Four particles on a line with contact forces, of masses 1, 1, 5 and 5

In the 1D continuum (ħ = 1), four particles with masses 1, 1, 5 and 5 have
H = p₁²/2 + p₂²/2 + p₃²/10 + p₄²/10 − 2δ(x₁₂) − 6δ(x₁₃) − 2δ(x₁₄) − 6δ(x₂₃) − 4δ(x₂₄) − δ(x₃₄).
E is the bottom of the spectrum at zero total momentum, with no exchange symmetry imposed. Here xᵢⱼ = xᵢ − xⱼ.

Final and intermediate bounds are rounded outwards (lower ones down, upper ones up). Percentage gaps come from the printed bounds.

1. Pairs. If the momentum k is conjugate to a separation x, the lowest level of ak² − gδ(x) is −g²/(4a). A sum of such terms is at least the sum of their minima, and repulsions can be dropped. If each particle splits its kinetic energy equally among its pairs, they get a = 1/3, 0.2, 0.2, 0.2, 0.2, 1/15, and E ≥ −(4/(1/3) + 2·36/0.2 + 4/0.2 + 16/0.2 + 1/(1/15))/4 = −121.75.

2. Local energy. The kinks of ψ = exp(−(1/6)(6|x₁₂| + 30|x₁₃| + 10|x₁₄| + 30|x₂₃| + 20|x₂₄| + 15|x₃₄|)) cancel every δ. With the particles in a given order, ψ decays along each gap at a rate that sums the coefficients across it. Let Q = Σ (change of rate at a particle)²/(its mass). With rates in units of 1/6, Hψ/ψ = −(1/72)Q. Up to symmetry the orders are
1234: rates 46, 90, 45; Q = 46² + 44² + 45²/5 + 45²/5 = 4862
1243: rates 46, 90, 75; Q = 46² + 44² + 15²/5 + 75²/5 = 5222
1324: rates 46, 61, 45; Q = 46² + 15²/5 + 16² + 45²/5 = 2822
1342: rates 46, 61, 56; Q = 46² + 15²/5 + 5²/5 + 56² = 5302
1423: rates 46, 71, 75; Q = 46² + 25²/5 + 4² + 75²/5 = 3382
1432: rates 46, 71, 56; Q = 46² + 25²/5 + 15²/5 + 56² = 5422
2134: rates 56, 90, 45; Q = 56² + 34² + 45²/5 + 45²/5 = 5102
2143: rates 56, 90, 75; Q = 56² + 34² + 15²/5 + 75²/5 = 5462
2314: rates 56, 71, 45; Q = 56² + 15²/5 + 26² + 45²/5 = 4262
2413: rates 56, 61, 75; Q = 56² + 5²/5 + 14² + 75²/5 = 4462
3124: rates 75, 61, 45; Q = 75²/5 + 14² + 16² + 45²/5 = 1982
3214: rates 75, 71, 45; Q = 75²/5 + 4² + 26² + 45²/5 = 2222
By Barta's inequality the worst order, 2143, gives E ≥ −(1/72)·5462 = −2731/36 ≥ −75.87.

3. The same ψ as a trial state. An order's weight is its relative multiplicity (1 unless marked) over the product of its rates:
Σ weights = 1/186300 + 1/310500 + 1/126270 + 1/157136 + 1/244950 + 1/182896 + 1/226800 + 1/378000 + 1/178920 + 1/256200 + 1/205875 + 1/239625 ≤ 0.000058000,
Σ weights·Q = 4862/186300 + 5222/310500 + 2822/126270 + 5302/157136 + 3382/244950 + 5422/182896 + 5102/226800 + 5462/378000 + 4262/178920 + 4462/256200 + 1982/205875 + 2222/239625 ≥ 0.23954,
so E ≤ −(1/72)·0.23954/0.000058000 = −2065/36 ≤ −57.36.

Result: −75.87 ≤ E ≤ −57.36. Relative to the trial state's total binding, 57.36, the gaps are 112% (equal shares) and 32.3% (local energy). Orders equivalent to 2143 hold 4.6% of ψ², and those equivalent to 1324, with the largest weight, hold 13.7%.

The same argument bounds each pair of fragments. Their largest Q add up to one of these values, each shown for one split:
234 and 1: 50² + 5²/5 + 45²/5 = 2910
134 and 2: 40² + 5²/5 + 45²/5 = 2010
124 and 3: 16² + 10²/5 + 26² = 952
123 and 4: 36² + 24² + 60²/5 = 2592
34 and 12: 15²/5 + 15²/5 + 6² + 6² = 162
24 and 13: 20² + 20²/5 + 30² + 30²/5 = 1560
23 and 14: 30² + 30²/5 + 10² + 10²/5 = 1200
So the break-up threshold is at least −(1/72)·2910 ≥ −40.42, and the cluster is bound by at least 16.94.

Second case. Four particles with masses 5, 1, 5 and 1 have
H = p₁²/10 + p₂²/2 + p₃²/10 + p₄²/2 − 2δ(x₁₂) − 2δ(x₁₃) + δ(x₁₄) − 6δ(x₂₃) − 4δ(x₂₄) − 3δ(x₃₄).

1. Pairs. If each particle splits its kinetic energy equally among its attractive pairs, they get a = 13/60, 1/12, 0.2, 5/12, 17/60, and E ≥ −(4/(13/60) + 4/(1/12) + 36/0.2 + 16/(5/12) + 9/(17/60))/4 ≥ −79.16.

2. Local energy. The kinks of ψ = exp(−(1/6)(10|x₁₂| + 30|x₁₃| − 5|x₁₄| + 30|x₂₃| + 12|x₂₄| + 15|x₃₄|)) cancel every δ. With rates in units of 1/6, Hψ/ψ = −(1/72)Q. Up to symmetry the orders are
1234: rates 35, 67, 22; Q = 35²/5 + 32² + 45²/5 + 22² = 2158
1243: rates 35, 67, 75; Q = 35²/5 + 32² + 8² + 75²/5 = 2458
1324: rates 35, 50, 22; Q = 35²/5 + 15²/5 + 28² + 22² = 1558
1342: rates 35, 50, 52; Q = 35²/5 + 15²/5 + 2² + 52² = 2998
1423: rates 35, 67, 75; Q = 35²/5 + 32² + 8² + 75²/5 = 2458
1432: rates 35, 67, 52; Q = 35²/5 + 32² + 15²/5 + 52² = 4018
2134: rates 52, 67, 22; Q = 52² + 15²/5 + 45²/5 + 22² = 3638
2143: rates 52, 67, 75; Q = 52² + 15²/5 + 8² + 75²/5 = 3938
2314: rates 52, 67, 22; Q = 52² + 15²/5 + 45²/5 + 22² = 3638
2413: rates 52, 50, 75; Q = 52² + 2² + 25²/5 + 75²/5 = 3958
3124: rates 75, 50, 22; Q = 75²/5 + 25²/5 + 28² + 22² = 2518
3214: rates 75, 67, 22; Q = 75²/5 + 8² + 45²/5 + 22² = 2078
By Barta's inequality the worst order, 1432, gives E ≥ −(1/72)·4018 = −2009/36 ≥ −55.81.

3. The same ψ as a trial state.
Σ weights = 1/51590 + 1/175875 + 1/38500 + 1/91000 + 1/175875 + 1/121940 + 1/76648 + 1/261300 + 1/76648 + 1/195000 + 1/82500 + 1/110550 ≤ 0.00013214,
Σ weights·Q = 2158/51590 + 2458/175875 + 1558/38500 + 2998/91000 + 2458/175875 + 4018/121940 + 3638/76648 + 3938/261300 + 3638/76648 + 3958/195000 + 2518/82500 + 2078/110550 ≥ 0.35575,
so E ≤ −(1/72)·0.35575/0.00013214 ≤ −37.39.

Result: −55.81 ≤ E ≤ −37.39. Relative to the trial state's total binding, 37.39, the gaps are 112% (equal shares) and 49.3% (local energy). Orders equivalent to 1432 hold 6.2% of ψ², and those equivalent to 1324, with the largest weight, hold 19.7%.

The same argument bounds each pair of fragments. Their largest Q (0 for one without attraction) add up to one of these values, each shown for one split:
234 and 1: 42² + 15²/5 + 27² = 2538
134 and 2: 25²/5 + 20² + 45²/5 = 930
124 and 3: 5²/5 + 17² + 22² = 778
123 and 4: 40² + 20²/5 + 60²/5 = 2400
34 and 12: 15²/5 + 15² + 10²/5 + 10² = 390
24 and 13: 12² + 12² + 30²/5 + 30²/5 = 648
23 and 14: 30² + 30²/5 = 1080
So the break-up threshold is at least −(1/72)·2538 = −35.25, and the cluster is bound by at least 2.14.

Third case. Four particles with masses 5, 1, 1 and 5 have
H = p₁²/10 + p₂²/2 + p₃²/2 + p₄²/10 − 2δ(x₁₂) − δ(x₁₃) − 2δ(x₁₄) + δ(x₂₃).

1. Pairs. If each particle splits its kinetic energy equally among its attractive pairs, they get a = 8/15, 8/15, 2/15, and E ≥ −(4/(8/15) + 1/(8/15) + 4/(2/15))/4 = −315/32 ≥ −9.844.

2. Local energy. The kinks of ψ = exp(−(1/6)(10|x₁₂| + 5|x₁₃| + 30|x₁₄| − 3|x₂₃|)) cancel every δ. With rates in units of 1/6, Hψ/ψ = −(1/72)Q. Up to symmetry the orders are
1234: rates 45, 32, 30; Q = 45²/5 + 13² + 2² + 30²/5 = 758
1243: rates 45, 32, 2; Q = 45²/5 + 13² + 30²/5 + 2² = 758
1324: rates 45, 37, 30; Q = 45²/5 + 8² + 7² + 30²/5 = 698
1342: rates 45, 37, 7; Q = 45²/5 + 8² + 30²/5 + 7² = 698
1423: rates 45, 15, 2; Q = 45²/5 + 30²/5 + 13² + 2² = 758
1432: rates 45, 15, 7; Q = 45²/5 + 30²/5 + 8² + 7² = 698
2134: rates 7, 32, 30; Q = 7² + 25²/5 + 2² + 30²/5 = 358
2143: rates 7, 32, 2; Q = 7² + 25²/5 + 30²/5 + 2² = 358
2314: rates 7, 15, 30; Q = 7² + 8² + 15²/5 + 30²/5 = 338
2413: rates 7, 37, 2; Q = 7² + 30²/5 + 35²/5 + 2² = 478
3124: rates 2, 37, 30; Q = 2² + 35²/5 + 7² + 30²/5 = 478
3214: rates 2, 15, 30; Q = 2² + 13² + 15²/5 + 30²/5 = 398
By Barta's inequality a worst order, 1234, gives E ≥ −(1/72)·758 = −379/36 ≥ −10.528.

3. The same ψ as a trial state.
Σ weights = 1/43200 + 1/2880 + 1/49950 + 1/11655 + 1/1350 + 1/4725 + 1/6720 + 1/448 + 1/3150 + 1/518 + 1/2220 + 1/900 = 4/525 ≤ 0.0076191,
Σ weights·Q = 758/43200 + 758/2880 + 698/49950 + 698/11655 + 758/1350 + 698/4725 + 358/6720 + 358/448 + 338/3150 + 478/518 + 478/2220 + 398/900 = 1892/525 ≥ 3.6038,
so E ≤ −(1/72)·3.6038/0.0076191 ≤ −6.569.

Result: −9.844 ≤ E ≤ −6.569. Relative to the trial state's total binding, 6.569, the gaps are 49.9% (equal shares) and 60.3% (local energy). Orders equivalent to 1234 hold 0.30% of ψ², and those equivalent to 2143, with the largest weight, hold 29.3%.

The same argument bounds each pair of fragments. Their largest Q (0 for one without attraction) add up to one of these values, each shown for one split:
234 and 1: 0
134 and 2: 35²/5 + 5² + 30²/5 = 450
124 and 3: 40²/5 + 10² + 30²/5 = 600
123 and 4: 15²/5 + 13² + 2² = 218
34 and 12: 10²/5 + 10² = 120
24 and 13: 5²/5 + 5² = 30
23 and 14: 30²/5 + 30²/5 = 360
So the break-up threshold is at least −(1/72)·600 ≥ −8.334, which is too low for −6.569 to prove binding.